Closing an energy window from both sides: 9 electrons in 8 orbitals of the ketenyl radical

The ketenyl radical (C₂HO, SMILES [CH]=C=O, with its heavy atoms numbered from the left). It lies along z. Bond lengths in Å: C1–C2 1.25; C2–O 1.18. We keep 9 electrons in 8 localized ROHF/cc-pVDZ orbitals of the doublet, and freeze the other 12. Filled in the mean field: 1 = σ(C1–C2), 2 = πy(C2–O), 3 = px(O), 4 = πx(C1–C2). Half filled: 5 = py(C1) + py(C2) − py(O). Empty: 6 = πx*(C1–C2–O), 7 = πy*(C1–C2–O), 8 = σ*(C1–C2).

H = Σ h_pq E_pq + ½ Σ (pq|rs)(E_pq E_rs − δ_qr E_ps), where E_pq = a_p†a_q + b_p†b_q, and a and b annihilate up and down electrons. Our bounds are for this finite model, defined by these rounded integrals, with h_pq = h_qp, (pq|rs) = (qp|rs) = (rs|pq) and all others zero. Repulsion integrals under 12 were replaced by their mean field. All energies are in millihartree.
h11 = −4628, h22 = −3934, h33 = −3870, h44 = −3523, h55 = −3433, h66 = −3464, h77 = −3496, h88 = −3137, h18 = 138, h25 = 11, h27 = 67, h34 = −159, h36 = −12, h46 = 297, h57 = 270
(11|11) = 764, (11|22) = 364, (11|33) = 310, (11|44) = 544, (11|55) = 502, (11|66) = 515, (11|77) = 503, (11|88) = 725, (22|22) = 587, (22|33) = 576, (22|44) = 306, (22|55) = 339, (22|66) = 415, (22|77) = 461, (22|88) = 374, (33|33) = 702, (33|44) = 278, (33|55) = 309, (33|66) = 415, (33|77) = 420, (33|88) = 324, (44|44) = 492, (44|55) = 429, (44|66) = 453, (44|77) = 412, (44|88) = 544, (55|55) = 460, (55|66) = 405, (55|77) = 422, (55|88) = 506, (66|66) = 507, (66|77) = 468, (66|88) = 537, (77|77) = 507, (77|88) = 524, (88|88) = 744
(12|12) = 17, (14|14) = 81, (15|15) = 66, (16|16) = 29, (17|17) = 28, (18|18) = 142, (23|23) = 26, (25|25) = 73, (27|27) = 102, (34|34) = 12, (36|36) = 81, (45|45) = 19, (46|46) = 115, (48|48) = 34, (57|57) = 105, (58|58) = 31, (67|67) = 19, (68|68) = 44, (78|78) = 42
(11|25) = 88, (11|27) = −84, (11|36) = −72, (11|46) = −16, (11|57) = 20, (22|18) = −59, (22|25) = −93, (22|27) = 49, (22|34) = 20, (22|36) = 71, (22|46) = −83, (22|57) = −117, (33|18) = −47, (33|25) = −116, (33|27) = 85, (33|34) = 13, (33|36) = 130, (33|46) = −83, (33|57) = −117, (44|18) = 26, (44|25) = 61, (44|27) = −48, (44|36) = −62, (44|46) = 29, (44|57) = 46, (55|18) = 45, (55|25) = 43, (55|27) = −12, (55|36) = −25, (55|46) = 37, (55|57) = 56, (66|18) = −38, (66|25) = 20, (66|27) = −42, (66|34) = 20, (66|36) = −32, (66|46) = −46, (66|57) = −21, (77|18) = −46, (77|25) = 12, (77|27) = −42, (77|34) = 18, (77|36) = −14, (77|46) = −48, (77|57) = −39, (88|25) = 83, (88|27) = −83, (88|36) = −75, (88|57) = 30
(12|15) = 30, (12|17) = −13, (12|78) = 25, (14|38) = −13, (14|48) = 12, (14|68) = 53, (15|58) = 22, (15|78) = 45, (16|48) = 28, (16|68) = −13, (17|28) = 15, (17|58) = 22, (17|78) = −16, (18|27) = 43, (18|34) = −27, (18|46) = 97, (18|57) = 82, (25|27) = −68, (25|36) = −60, (25|46) = 18, (25|57) = 48, (27|34) = −17, (27|36) = 67, (27|46) = 30, (34|46) = −33, (34|57) = −20, (36|57) = −35, (45|67) = 12, (46|57) = 82

We want a narrow window on the energy E of the lowest doublet. Is the lower bound or the trial state more at fault? The variational 2-RDM (two-electron reduced density matrix) lower bound, or bootstrap, is a semidefinite program. Its unknowns are the one- and two-body moments (expectation values), and it minimizes ⟨H⟩ under conditions that the true state meets. The moments that it finds, the minimizer, need not be those of any state. They can be taken real, and averaged over spin rotations and the changes of orbitals' signs that leave H unchanged. For an open shell, averaging over rotations makes the program smaller but the bound weaker. We start with the sum rules ⟨N⟩ = 9, ⟨E_pq N⟩ = 9⟨E_pq⟩ and ⟨S²⟩ = ¾, and with ⟨O†O⟩ ≥ 0 for every O that removes two electrons (the P condition), adds two (Q) or moves one (G). At each step we try further conditions, going on to larger ones, up to a limit, if none gains much. We shortlist them by their results, and from that list keep the cheapest that gains at least half as much as the best. We then try some larger trial states, and take the smallest that would gain more than that condition did. As if full CI were out of reach, we allow at most 1999 coefficients.

For orbital 1, say, α1 = a1†a1, β1 = b1†b1, α1′ = 1 − α1, n1 = E11, m1 = 2 − n1, q1 = n1 − 1, S1 is its spin, and z1, s1 and d1 project on zero, single and double occupation. A configuration lists the number of electrons in each orbital. The upper bound comes from a cheap configuration-interaction (CI) trial state, here CI in the configurations 22221000, 22201200, 22210110, 12211101, 21121110, 20221020, 02221002 and 21122100, at −20622.179. Its main configurations, with their weights rounded down, are 22221000 95.9%, 22201200 0.94%, 22210110 0.85%, 21121110 0.72%, 21122100 0.58%, 12211101 0.41%. We start from the minimizer's likeliest configuration, and add others, now and later, in order of their gains in perturbation theory. Numbers are computed in floating point unless they are called proved. Proved bounds are rounded outwards. Unproved energies and gains can be off by 1 in their last digit, as we round them so that they add up. Working uses the printed numbers, an expectation value given without working uses the unrounded moments, and a 0 may be a small number rounded.

Step 1. P, Q and G give −20693.122, which leaves a gap of 70.943. We show a few of the moments, rounded, in units of 10⁻⁴. We mostly pick ones that differ a lot from the trial state's, or that a test below depends on.
moment | meaning | trial state | minimizer
m4 | holes in πx(C1–C2) | 315 | 3348
q5 | excess electrons in orbital 5 | −27 | 4135
s5 | orbital 5 singly occupied | 9856 | 5702
m3n6 | holes in px(O) times electrons in πx*(C1–C2–O) | 131 | 775
m4n6 | holes in πx(C1–C2) times electrons in πx*(C1–C2–O) | 503 | 1137
E43 | an electron from px(O) to πx(C1–C2) | 0 | 1745
E75 | an electron from orbital 5 to πy*(C1–C2–O) | −59 | −1028
Against the trial state, the minimizer changes the terms of H that move no electrons by +133.38. Among the others, it saves most on moving an electron from px(O) to πx(C1–C2) (−36.70), then an electron from orbital 5 to πy*(C1–C2–O) (−30.62), then an electron from πy(C2–O) to πy*(C1–C2–O) (−24.95).

Erdahl's T1 condition is ⟨O†O + OO†⟩ ≥ 0 for any sum O of products of three annihilators. The three-body terms cancel. T2 is like T1, but for products of a creator followed by two annihilators. The negative eigenvalues of the whole T1 matrix, over spin orbitals, add up to −8897 in those units, with most weight on products of the orbitals 346 (10%), 257 (9%), 247 (5%) and 356 (5%). Those of T2 add up to −26070, led by 6†57 (3%), 7†46 (3%), 7†57 (3%) and 6†46 (2%).

To find the numbered tests, we scan thousands of simple inequalities at the minimizer, and pick a few that it breaks, favouring short ones with a large estimated gain.

(1) X = m3 + m4 − n6, or 4 less the electrons in px(O), πx(C1–C2) and πx*(C1–C2–O), takes integer values, so X² ≥ X.
⟨X⟩ = ⟨m3 + m4 − n6⟩ = 1656 + 3348 − 730 = 4274
⟨X²⟩ = ⟨m3 + m4 + n6 + 2 z3 + 2 z4 + 2 d6 + 2 m3m4 − 2 m3n6 − 2 m4n6⟩ = 1656 + 3348 + 730 + 2(91) + 2(159) + 2(248) + 2(324) − 2(775) − 2(1137) = 3554
⟨½X(X − 1)⟩ = ½(3554) − ½(4274) = −360, which is impossible. The trial state gives 0.

(2) An odd number of electrons in px(O), πx(C1–C2) and πx*(C1–C2–O) leaves a net spin. With Y = m3 + m4 − n6 − 1 and T = S3 + S4 + S6, Y + 2Tz is odd, so its square is at least 1, and averaging over rotations gives 3Y² + 4T² ≥ 3.
⟨Y²⟩ = ⟨1 − m3 − m4 + 3 n6 + 2 z3 + 2 z4 + 2 d6 + 2 m3m4 − 2 m3n6 − 2 m4n6⟩ = 10000 − 1656 − 3348 + 3(730) + 2(91) + 2(159) + 2(248) + 2(324) − 2(775) − 2(1137) = 5006
⟨T²⟩ = ⟨¾ s3 + ¾ s4 + ¾ s6 + 2 S3·S4 + 2 S3·S6 + 2 S4·S6⟩ = ¾(1474) + ¾(3030) + ¾(234) + 2(44) + 2(−256) + 2(−160) = 2809.5
⟨3Y² + 4T² − 3⟩ = 3(5006) + 4(2809.5) − 30000 = −3744, which is impossible. The trial state gives 67.

T2′ extends T2 by letting each of its two squares add its own single annihilators, on any of the same orbitals, to O. Three sets in braces give the orbitals for each of O's three factors. Doublet or quartet limits O to that spin. We can ask that a few orbitals have a positive reduced density matrix, with only the electron numbers and spins that the other orbitals can complete. Its higher moments are new unknowns, shared with any other condition on those orbitals.
A condition's cost is its number of Lagrange multipliers: one for an equation or inequality, and r(r + 1)/2 for each spin block with r rows, which makes 6304 for P, Q and G. Its least eigenvalue is that of its matrix at the current minimizer, in the moments' units, with a row for each distinct product of operators. Its gain is the rise in the bound when we add it and solve again. A density matrix has a row for each allowed state. Higher moments are chosen to make the least eigenvalue as large as possible, even where kept conditions share them.
To search for good orbitals for a type of condition, we estimate the gains of many choices, solve with up to three of the most promising, and list the best. Other candidates may just take the orbitals of a numbered test. In all we solve with 10 conditions, and list 7.
condition | cost | least eigenvalue | gain
(2) alone | 1 | – | 4.279
(1) alone | 1 | – | 2.806
density matrix of {3,4,6} | 105 | −9.7 | 5.333
density matrices of {2,5,7}, {3,4,6}, {4,6,7} and {5,6,7} | 420 | −11 | 10.397
density matrix of {4,5,6,7} | 944 | −4.0 | 8.087
T2′ on {2,7}†{3,6,7}{4,5,6} | 1217 | −208 | 4.523
doublet T2 on {2,6,7}†{3,4,5}{4,6,7} | 1326 | −212 | 3.971
We keep the density matrix of {3,4,6}, and the gap falls to 65.610.

We can also lower the upper bound. The trial state has 18 coefficients, one for each spin-adapted configuration, and we try some with more.
trial state | coefficients | fall in energy
CI with a fixed number of electrons in each group of orbitals (2 in {1,8}, 2 in {2,7}, 2 in {3,6}, 3 in {4,5}) | 152 | −25.474
multireference CISD (up to two electrons moved from 22221000, 22201200 or 22210110) | 733 | 29.674
CISDT (up to three electrons moved from 22221000) | 984 | 30.973
CISDTQ (up to four electrons moved from 22221000) | 1835 | 33.260
We move to multireference CISD (up to two electrons moved from 22221000, 22201200 or 22210110), at −20651.853, and the gap falls to 35.936.

Step 2. The unit is now 10⁻³.
moment | meaning | trial state | minimizer
d7 | πy*(C1–C2–O) doubly occupied | 6 | 25
q5 | excess electrons in orbital 5 | 19 | 359
s5 | orbital 5 singly occupied | 953 | 629
m2n7 | holes in πy(C2–O) times electrons in πy*(C1–C2–O) | 50 | 90
E43 | an electron from px(O) to πx(C1–C2) | 8 | 149

The negative eigenvalues of T1 add up to −691, led by 257 (9%), 247 (8%), 357 (7%) and 356 (5%). Those of T2 add up to −2187, led by 7†57 (4%), 7†56 (3%), 6†27 (3%) and 7†27 (2%).

(3) The spin of orbital 5 can couple to πy*(C1–C2–O) only while that holds one electron, and S5·S7 is −¾ in a singlet and ¼ in a triplet. So S5·S7 ≥ −¾ s7.
⟨¾ s7 + S5·S7⟩ = ¾(23) + (−33) = −15.75, which is impossible. The trial state gives 18.2.

(4) This tests the spins and occupations of πy(C2–O), orbital 5 and πy*(C1–C2–O) with the T1 operators u = a2a5b7, v = a2b5a7 and w = b2a5a7, writing (u,v) for ⟨u†v + vu†⟩.
(u,u) = ⟨α2α5β7 + α2′α5′β7′⟩ = ⟨¼ m2 + ¼ n7 − ¼ m2q5 − ¼ m2n7 + ¼ q5n7 + ⅓ S2·S5 − ⅓ S2·S7 − ⅓ S5·S7⟩ = ¼(69) + ¼(73) − ¼(23) − ¼(90) + ¼(−16) + ⅓(−5) − ⅓(−10) − ⅓(−33) ≈ 15.9
(v,v) = ⟨α2β5α7 + α2′β5′α7′⟩ = ⟨¼ m2 + ¼ n7 − ¼ m2q5 − ¼ m2n7 + ¼ q5n7 − ⅓ S2·S5 + ⅓ S2·S7 − ⅓ S5·S7⟩ = ¼(69) + ¼(73) − ¼(23) − ¼(90) + ¼(−16) − ⅓(−5) + ⅓(−10) − ⅓(−33) ≈ 12.6
(w,w) = ⟨β2α5α7 + β2′α5′α7′⟩ = ⟨¼ m2 + ¼ n7 − ¼ m2q5 − ¼ m2n7 + ¼ q5n7 − ⅓ S2·S5 − ⅓ S2·S7 + ⅓ S5·S7⟩ = ¼(69) + ¼(73) − ¼(23) − ¼(90) + ¼(−16) − ⅓(−5) − ⅓(−10) + ⅓(−33) = −2.75, which is already impossible
(u,v) = ⟨−a5†b7†b5a7⟩ = ⟨⅔ S5·S7⟩ = ⅔(−33) = −22
(u,w) = ⟨−a2†b7†b2a7⟩ = ⟨⅔ S2·S7⟩ = ⅔(−10) ≈ −6.7
(v,w) = ⟨−a2†b5†b2a5⟩ = ⟨⅔ S2·S5⟩ = ⅔(−5) ≈ −3.3
For O = u + v + w, (O,O) = 15.9 + 12.6 + (−2.75) + 2(−22) + 2(−6.7) + 2(−3.3) ≈ −38, which is impossible. The trial state gives 0.6.

Three-positivity is ⟨O†O⟩ ≥ 0 for every O with terms of degree one and three, with the three-body moments as new unknowns.
We solve with 12 conditions, and list 9.
condition | cost | least eigenvalue | gain
(4) alone | 1 | – | 3.478
density matrix of {5,7} | 15 | −2.7 | 0.877
(3) for every choice of orbitals | 56 | – | 1.110
density matrix of {2,5,7} | 105 | −1.1 | 4.852
density matrices of {1,5,7}, {2,5,7} and {5,6,7} | 315 | −1.1 | 5.066
density matrices of {2,5,7}, {3,4,6}, {4,6,7} and {5,6,7} | 420 | −1.1 | 5.064
density matrix of {2,5,7,8} | 944 | −0.28 | 6.220
three-positivity on {2,5,7} | 1094 | −13 | 4.736
doublet T2 on {3,4,6,7}†{2,5,7}{2,6,7} | 1596 | −17 | 2.126
We keep (4) alone, and the gap falls to 32.458.

trial state | coefficients | fall in energy
the same CI with 20122110, 21021210 and 20121120 added | 739 | 1.775
the same CI with 20122110, 21021210, 20121120, 21022200, 11212101, 10211121, 11121111 and 20021220 added | 765 | 2.584
CISDT (up to three electrons moved from 22221000) | 984 | 1.299
CISDTQ (up to four electrons moved from 22221000) | 1835 | 3.586
We move to CISDTQ (up to four electrons moved from 22221000), at −20655.439, and the gap falls to 28.872.

Step 3.
moment | meaning | trial state | minimizer
q5 | excess electrons in orbital 5 | 24 | 342
s5 | orbital 5 singly occupied | 949 | 643
z1 | σ(C1–C2) empty | 2 | 7
S1·S4 | spin correlation of σ(C1–C2) and πx(C1–C2) | −2 | −6
E43 | an electron from px(O) to πx(C1–C2) | 10 | 140
Against the trial state, the minimizer changes the terms of H that move no electrons by +63.96. Among the others, it saves most on moving an electron from px(O) to πx(C1–C2) (−27.41), then a pair from orbital 5 to πy*(C1–C2–O) (−11.76), then two electrons from πx(C1–C2) and orbital 5 to πx*(C1–C2–O) and πy*(C1–C2–O) (−10.31).

The negative eigenvalues of T1 add up to −614, led by 247 (8%), 347 (6%), 356 (5%) and 256 (5%). Those of T2 add up to −2166, led by 7†56 (3%), 6†47 (3%), 7†57 (2%) and 5†27 (2%).

(5) The spin of σ(C1–C2) can't pair fully with πx(C1–C2) and orbital 5 at once. They have spin j ≤ 1, and its product with a spin ½ is at least −(j + 1)/2. So S1·(S4 + S5) ≥ −s1.
⟨s1 + S1·S4 + S1·S5⟩ = 2 + (−6) + (−4) = −8, which is impossible. The trial state gives 4.8.

(6) An odd number of electrons in πx(C1–C2) leaves a net spin. With Y = m4 − 1 and T = 2 S1 + S4, Y + 2Tz is odd, so 3Y² + 4T² ≥ 3.
⟨Y²⟩ = ⟨1 − m4 + 2 z4⟩ = 1000 − 287 + 2(17) = 747
⟨T²⟩ = ⟨3 s1 + ¾ s4 + 4 S1·S4⟩ = 3(2) + ¾(253) + 4(−6) ≈ 172
⟨3Y² + 4T² − 3⟩ = 3(747) + 4(172) − 3000 = −71, which is impossible. The trial state gives 57. Mixing in 71/128 ≈ 55% of the trial state would repair it, so alone it can close at most that much of the gap.

We solve with 11 conditions, and list 8.
condition | cost | least eigenvalue | gain
(6) alone | 1 | – | 0.383
(6) for every choice of orbitals | 56 | – | 0.504
(5) for every choice of orbitals | 168 | – | 1.165
density matrix of {2,5,7,8} | 944 | −0.22 | 2.742
three-positivity on {1,4,8} | 1094 | −1.8 | 1.468
density matrices of {1,4,6,8} and {1,5,7,8} | 1888 | −0.14 | 7.098
T2′ on {6,7,8}†{7,8}{1,2,4,5} | 2253 | −6.4 | 2.880
doublet T2 on {2,6,7}†{3,4,6,7}{4,5,6,7} | 2415 | −13 | 1.075
We keep the density matrices of {1,4,6,8} and {1,5,7,8}, and the gap falls to 21.774.

trial state | coefficients | fall in energy
the same CI with 02200212, 01201212 and 10202211 added | 1840 | 0.026
the same CI with 02200212, 01201212, 10202211, 01202202, 00212112, 00201222, 11200221 and 01210122 added | 1848 | 0.047
The condition gained more, so the trial state stays.

Step 4.
moment | meaning | trial state | minimizer
q5 | excess electrons in orbital 5 | 24 | 346
s5 | orbital 5 singly occupied | 949 | 631
m4n6 | holes in πx(C1–C2) times electrons in πx*(C1–C2–O) | 66 | 91
n6n7 | electrons in πx*(C1–C2–O) times electrons in πy*(C1–C2–O) | 24 | 82
E43 | an electron from px(O) to πx(C1–C2) | 10 | 142

The negative eigenvalues of T1 add up to −494, led by 247 (9%), 246 (7%), 357 (7%) and 356 (7%). Those of T2 add up to −1426, led by 7†56 (4%), 7†46 (4%), 6†47 (3%) and 6†57 (3%).

(7) This tests the amplitude for moving two electrons from πy(C2–O) and πx*(C1–C2–O) to px(O) and πy*(C1–C2–O) with the T2 operators u = a7†a4a6, v = a2†a3a4 and w = α6a5.
(u,u) = ⟨α4α6α7′ + α4′α6′α7⟩ = ⟨½ n6 − ¼ m4n6 + ¼ m4n7 − ¼ n6n7 + ⅓ S4·S6 − ⅓ S4·S7 − ⅓ S6·S7⟩ = ½(71) − ¼(91) + ¼(49) − ¼(82) + ⅓(−15) − ⅓(8) − ⅓(0) ≈ −3.2, which is already impossible
(v,v) = ⟨α2′α3α4 + α2α3′α4′⟩ = ⟨½ m2 − ¼ m2m3 − ¼ m2m4 + ¼ m3m4 − ⅓ S2·S3 − ⅓ S2·S4 + ⅓ S3·S4⟩ = ½(67) − ¼(25) − ¼(12) + ¼(45) − ⅓(3) − ⅓(−2) + ⅓(4) = 36.5
(w,w) = ⟨α5α6 + α5′α6⟩ = ⟨½ n6⟩ = ½(71) = 35.5
(u,v) = ⟨−a3†a7†a6a2⟩ = ⟨−⅙ E32E76 + ⅙ E72E36⟩ = −⅙(−18) + ⅙(42) = 10
(u,w) = ⟨a5†a7†a6a4⟩ = ⟨⅙ E54E76 − ⅙ E74E56⟩ = ⅙(−28) − ⅙(2) = −5
(v,w) = 0
For O = 7u − 2v + w, (O,O) = 49(−3.2) + 4(36.5) + 35.5 − 28(10) + 14(−5) − 4(0) ≈ −325, which is impossible. The trial state gives 441.

We solve with 9 conditions, and list 7.
condition | cost | least eigenvalue | gain
(7) with any coefficients | 6 | −6.3 | 0.226
T2 on {2,6,7}†{3,6}{4,5} | 378 | −9.2 | 0.429
density matrices of {2,5,7}, {3,5,6}, {4,6,7} and {5,6,7} | 420 | −0.82 | 1.714
T2′ on {6,7}†{4,6,7}{5,6,7} | 744 | −12 | 0.893
density matrix of {4,5,6,7} | 944 | −0.43 | 4.486
T2′ on {6,7,8}†{7,8}{1,2,4,5} | 2253 | −7.2 | 0.445
doublet T2 on {2,6,7}†{3,6,7}{2,4,5,6,7} | 3081 | −16 | 1.688
We keep the density matrix of {4,5,6,7}, and the gap falls to 17.288.

trial state | coefficients | fall in energy
the same CI with 02200212, 01201212 and 10202211 added | 1840 | 0.026
the same CI with 02200212, 01201212, 10202211, 01202202, 00212112, 00201222, 11200221 and 01210122 added | 1848 | 0.047
The condition gained more, so the trial state stays.

Step 5. The unit is now 10⁻⁴.
moment | meaning | trial state | minimizer
q5 | excess electrons in orbital 5 | 235 | 4049
s5 | orbital 5 singly occupied | 9491 | 5711
S1·S3 | spin correlation of σ(C1–C2) and px(O) | 0 | 28
S3·S7 | spin correlation of px(O) and πy*(C1–C2–O) | −2 | 37
E43 | an electron from px(O) to πx(C1–C2) | 98 | 1837
Against the trial state, the minimizer changes the terms of H that move no electrons by +67.26. Among the others, it saves most on moving an electron from px(O) to πx(C1–C2) (−36.85), then an electron from orbital 5 to πy*(C1–C2–O) (−11.16).

The negative eigenvalues of T1 add up to −2159, led by 357 (7%), 347 (6%), 246 (6%) and 256 (5%). Those of T2 add up to −6874, led by 5†27 (3%), 2†27 (3%), 2†25 (2%) and 7†56 (2%).

(8) Let T = S3 + S4 + S6, the spin of px(O), πx(C1–C2) and πx*(C1–C2–O), and R = S − T. They must couple to spin ½, so T·S = ½(S² + T² − R²) is 0 if T² = 0, and otherwise has these ranges: T² = ¾, −¼ to ¾; T² = 2, −½ to 1; T² = 15/4, −¾ to 5/4. So T² − T·S ≥ 0.
⟨T·R⟩ = ⟨S1·S3 + S2·S3 + S3·S5 + S3·S7 + S3·S8 + S1·S4 + S2·S4 + S4·S5 + S4·S7 + S4·S8 + S1·S6 + S2·S6 + S5·S6 + S6·S7 + S6·S8⟩ = 28 + 17 + 25 + 37 + (−14) + (−35) + 18 + 7 + 17 + 15 + 14 + 7 + 16 + 16 + (−37) = 131
With T·S = T² + T·R, ⟨T² − T·S⟩ = ⟨−T·R⟩ = −131, which is impossible. The trial state gives 20.3.

Braces limit O to some orbitals.
We solve with 13 conditions, and list 9.
condition | cost | least eigenvalue | gain
(8) alone | 1 | – | 0.526
(8) for every choice of orbitals | 56 | – | 0.677
density matrices of {2,5,7}, {3,5,6}, {4,6,7} and {5,6,7} | 420 | −4.0 | 0.676
density matrices of {1,2,8}, {1,3,4}, {1,3,8} and {2,5,7} | 420 | −4.0 | 0.729
T2′ on {2,3,5,6,7}†{2,5}{2,7} | 1155 | −31 | 0.134
doublet T2 on {2,3,4,5,6,7}†{2,7}{2,3,5,7} | 2628 | −57 | 0.386
quartet T2 on {1,2,5,7,8}†{1,5,6,7,8}{2,5,6,7,8} | 2850 | −38 | 0.410
T1 on {1,2,3,4,5,6,7} | 6958 | −108 | 2.494
T2′ on {2,3,4,5,6,7}†{2,5,7}{4,5,6,7} | 10263 | −128 | 3.477
We keep T1 on {1,2,3,4,5,6,7}, and the gap falls to 14.794.

trial state | coefficients | fall in energy
the same CI with 02200212, 01201212 and 10202211 added | 1840 | 0.026
the same CI with 02200212, 01201212, 10202211, 01202202, 00212112, 00201222, 11200221 and 01210122 added | 1848 | 0.047
The condition gained more, so the trial state stays.

Step 6.
moment | meaning | trial state | minimizer
m2 | holes in πy(C2–O) | 760 | 618
q5 | excess electrons in orbital 5 | 235 | 2996
s5 | orbital 5 singly occupied | 9491 | 6781
m2n7 | holes in πy(C2–O) times electrons in πy*(C1–C2–O) | 574 | 724
E43 | an electron from px(O) to πx(C1–C2) | 98 | 1352

The negative eigenvalues of T1 add up to −626, led by 168 (7%), 178 (7%), 346 (7%) and 138 (5%). Those of T2 add up to −3157, led by 5†27 (3%), 1†18 (3%), 2†25 (3%) and 3†18 (3%).

(9) This tests the amplitude for moving two electrons from σ(C1–C2) and σ*(C1–C2) to orbital 5 and πy*(C1–C2–O) with the T1 operators u = a2a5a7 and v = a1a2a8.
(u,u) = ⟨α2α5α7 + α2′α5′α7′⟩ = ⟨¼ m2 + ¼ n7 − ¼ m2q5 − ¼ m2n7 + ¼ q5n7 + ⅓ S2·S5 + ⅓ S2·S7 + ⅓ S5·S7⟩ = ¼(618) + ¼(719) − ¼(285) − ¼(724) + ¼(−17) + ⅓(13) + ⅓(−86) + ⅓(−160) ≈ 0.1
(v,v) = ⟨α1α2α8 + α1′α2′α8′⟩ = ⟨½ n8 + ¼ m1m2 − ¼ m1n8 − ¼ m2n8 + ⅓ S1·S2 + ⅓ S1·S8 + ⅓ S2·S8⟩ = ½(154) + ¼(75) − ¼(209) − ¼(60) + ⅓(−21) + ⅓(−36) + ⅓(−3) = 8.5
(u,v) = ⟨−a5†a7†a8a1⟩ = ⟨−⅙ E51E78 + ⅙ E71E58⟩ = −⅙(−55) + ⅙(5) = 10
For O = 2u − v, (O,O) = 4(0.1) + 8.5 − 4(10) ≈ −31, which is impossible. The trial state gives 11.9. So alone it can close at most 31/42.9 ≈ 72% of the gap.

We solve with 7 conditions, and list 6.
condition | cost | least eigenvalue | gain
(9) alone | 1 | – | 0.196
density matrices of {1,2,3}, {1,3,4}, {1,3,6} and {1,3,8} | 420 | −2.7 | 0.091
three-positivity on {1,6,7,8} | 5732 | −3.6 | 0.690
quartet T2 on {1,2,3,4,5,7}†{1,3,4,6,7,8}{2,3,4,6,7,8} | 8001 | −16 | 0.742
T2′ on {2,3,4,5,6,7}†{2,5,7}{4,5,6,7} | 10263 | −85 | 1.926
doublet T2 on {1,2,3,4}†{1,2,3,4,6}{3,4,5,6,8} | 13530 | −38 | 0.126
We keep T2′ on {2,3,4,5,6,7}†{2,5,7}{4,5,6,7}, and the gap falls to 12.868.

trial state | coefficients | fall in energy
the same CI with 02200212, 01201212 and 10202211 added | 1840 | 0.026
the same CI with 02200212, 01201212, 10202211, 01202202, 00212112, 00201222, 11200221 and 01210122 added | 1848 | 0.047
The condition gained more, so the trial state stays.

We stop here, at our limit of six steps.

These six additions cost 20159. Leaving out each addition in turn would lose 0.593, 0.000, 7.431, 0.979, 0.943 and 1.926. So (4) could now be dropped. For comparison, with the last trial state, P, Q and G would leave 17.468 with all of T1 at a cost of 15792, or 1.792 with all of T2′ at a cost of 164856.

For the member of the multiplet with Sz = S, which S₊ annihilates, instead of the average over rotations, P, Q and G alone would cost 18200 and leave an energy gap of 19.095.

For the conditions that we kept, the Lagrange multipliers write H as a constant plus terms with nonnegative expectation values (a sum-of-squares certificate, too long to print). Rounding them and the trial state, checking in exact arithmetic and rounding the result outwards proves −20668.308 ≤ E ≤ −20655.438.
Evaluating the certificate in the trial state shows where the remaining gap is, rounded so as to add up: 0.217 in P, 0.672 in Q, 4.741 in G, 0.406 in the density matrix of {3,4,6}, 2.666 in the density matrices of {1,4,6,8} and {1,5,7,8}, 1.251 in the density matrix of {4,5,6,7}, 0.975 in T1 on {1,2,3,4,5,6,7} and 1.940 in T2′ on {2,3,4,5,6,7}†{2,5,7}{4,5,6,7}. The other condition has under 0.001. Full CI, which is affordable here, gives −20655.519, so 0.080 of the gap is the trial state's own error.